Confining the equilibrium size of ²Σ⁺ in three electrons on charges 3/2, 1/2, 1/2 and 1/2 (line)

Three electrons move in the continuum around fixed point charges: X(1), X(2), X(3) and X(4) lie on a line in that order, with spacing R. In atomic units Ĥ = h₁ + h₂ + h₃ + 1/r₁₂ + 1/r₁₃ + 1/r₂₃ + C/R, with h = −∇²/2 − (3/2)/r_X(1) − (1/2)/r_X(2) − (1/2)/r_X(3) − (1/2)/r_X(4). Here C/R is the centres' exact repulsion, so C is 2·(1/4)/1 + (3/4)/1 + (1/4)/2 + (3/4)/2 + (3/4)/3 = 2. The point group is C∞v, of whose rotations about the z axis only multiples of 45° are used to sort the states. E(R) is the lowest level in ²Σ⁺ (totally symmetric). Where is its minimum, with the shape held fixed?

Bounds are rounded outwards (lower ones down, upper ones up), and each chord's constant term comes from its rounded slope. Gaps and the percentage come from the printed numbers, and the gaps are rounded up.

At each size, h is replaced by certified lower bounds on its levels, and 1/r₁₂ by the smaller (Q r₁₂ Q)⁻¹ on a set Q of orbital pairs. That is Bazley's lower bound on E, and it also gives a ρ below the next level. A normalized ψ of K correlated Gaussians gives the upper bound λ, with residual r = (Ĥ − λ)ψ. For a shift c that makes Ĥ + c positive, (Ĥ − E)(Ĥ − ρ)/(Ĥ + c) ≥ 0. This weighted form of Temple's inequality puts E within the gap μ(ρ + c)/(ρ − λ) of λ, for a certified μ ≥ ⟨r|(Ĥ + c)⁻¹|r⟩, rounded up far enough to cover the rounding of λ. An uncertified scan with a small basis locates the well and guides the choice of sizes. At R = 1.88, where ρ = −1.678 and c = 9.237:

K | λ | weighted gap
16 | −1.814 | 0.0179·7.559/0.136 ≤ 0.995
32 | −1.821 | 0.00702·7.559/0.143 ≤ 0.372
64 | −1.823 | 0.00244·7.559/0.145 ≤ 0.128
128 | −1.8244 | 0.000663·7.559/0.1464 ≤ 0.0343
256 | −1.82467 | 0.000147·7.559/0.14667 ≤ 0.00758

The well's lowest upper bound is U = −1.82467, at R = 1.88. Other sizes, each with its own c, can do with fewer Gaussians where they lie well above that:

R | Bazley | ρ | K | λ | weighted gap | best lower bound L | seconds
0.5 | −0.7234 | −0.724 | 16 | −0.633 | no bound | −0.7234 | 21
1 | −1.7029 | −1.549 | 256 | −1.6529 | 0.000290·7.651/0.1039 ≤ 0.0214 | −1.6743 | 140
1.4 | −1.8467 | −1.668 | 256 | −1.7955 | 0.000201·7.504/0.1275 ≤ 0.0119 | −1.8074 | 160
1.55 | −1.8616 | −1.695 | 256 | −1.8132 | 0.000173·7.315/0.1182 ≤ 0.0108 | −1.8240 | 150
1.88 | −1.8647 | −1.678 | 256 | −1.82467 | 0.000147·7.559/0.14667 ≤ 0.00758 | −1.83225 | 150
2.4 | −1.8561 | −1.690 | 256 | −1.81172 | 0.000107·7.477/0.12172 ≤ 0.00658 | −1.81830 | 150
2.8 | −1.8387 | −1.684 | 256 | −1.79470 | 9.65×10⁻⁵·7.602/0.11070 ≤ 0.00663 | −1.80133 | 150
3.7 | −1.8062 | −1.698 | 256 | −1.75749 | 6.66×10⁻⁵·7.762/0.05949 ≤ 0.00869 | −1.76618 | 140
5.5 | −1.7507 | −1.693 | 256 | −1.7062 | 4.74×10⁻⁵·7.944/0.0132 ≤ 0.0286 | −1.7348 | 160
8.5 | −1.7128 | −1.687 | 64 | −1.661 | no bound | −1.7128 | 22

Scaling lengths by R turns R²Ĥ into a kinetic energy plus R times a fixed potential, so R²E is concave and lies above its chords. Between sizes a and b, R²(E − U) is therefore at least its own chord less |U|(R − a)(b − R). Give each size with L > U the reach w = R√((L − U)/|U|), rounded down. By Cauchy–Schwarz, E stays above U between two sizes whose reaches add up to more than the step between them:

R | L − U | w | w + next w, against the step
0.5 | 1.10127 | 0.388 | 0.675 > 0.5
1 | 0.15037 | 0.287 | 0.423 > 0.4
1.4 | 0.01727 | 0.136 | 0.1657 > 0.15
1.55 | 0.00067 | 0.0297 | —
1.88 | −0.00758 | no reach | —
2.4 | 0.00637 | 0.141 | 0.457 > 0.4
2.8 | 0.02334 | 0.316 | 0.978 > 0.9
3.7 | 0.05849 | 0.662 | 1.882 > 1.8
5.5 | 0.08987 | 1.22 | 3.32 > 3
8.5 | 0.11187 | 2.1 | —

For small R, uniting the centres and dropping the electrons' repulsion (each at least a 1s level, charge 3) gives E ≥ −13.5 + 2/R, which is at least 6.50 up to R = 0.1. Its reach there is 0.213, and 0.601 > 0.4 joins it to R = 0.5. Over R ≤ 8.5, then, E is lowest between R = 1.55 and 2.4 (±22%), which proves a local minimum. The chords there, rounded down to R²E ≥ 5.45209 − 6.34468R and 7.97661 − 7.68751R, keep E above −1.8459 and −1.8523, so that minimum is in [−1.8523, −1.82467]. Reaching R = 8.5 from there costs at least 0.11187. Bazley's bounds alone first exceed U at R = 1 and 3.7, going outwards.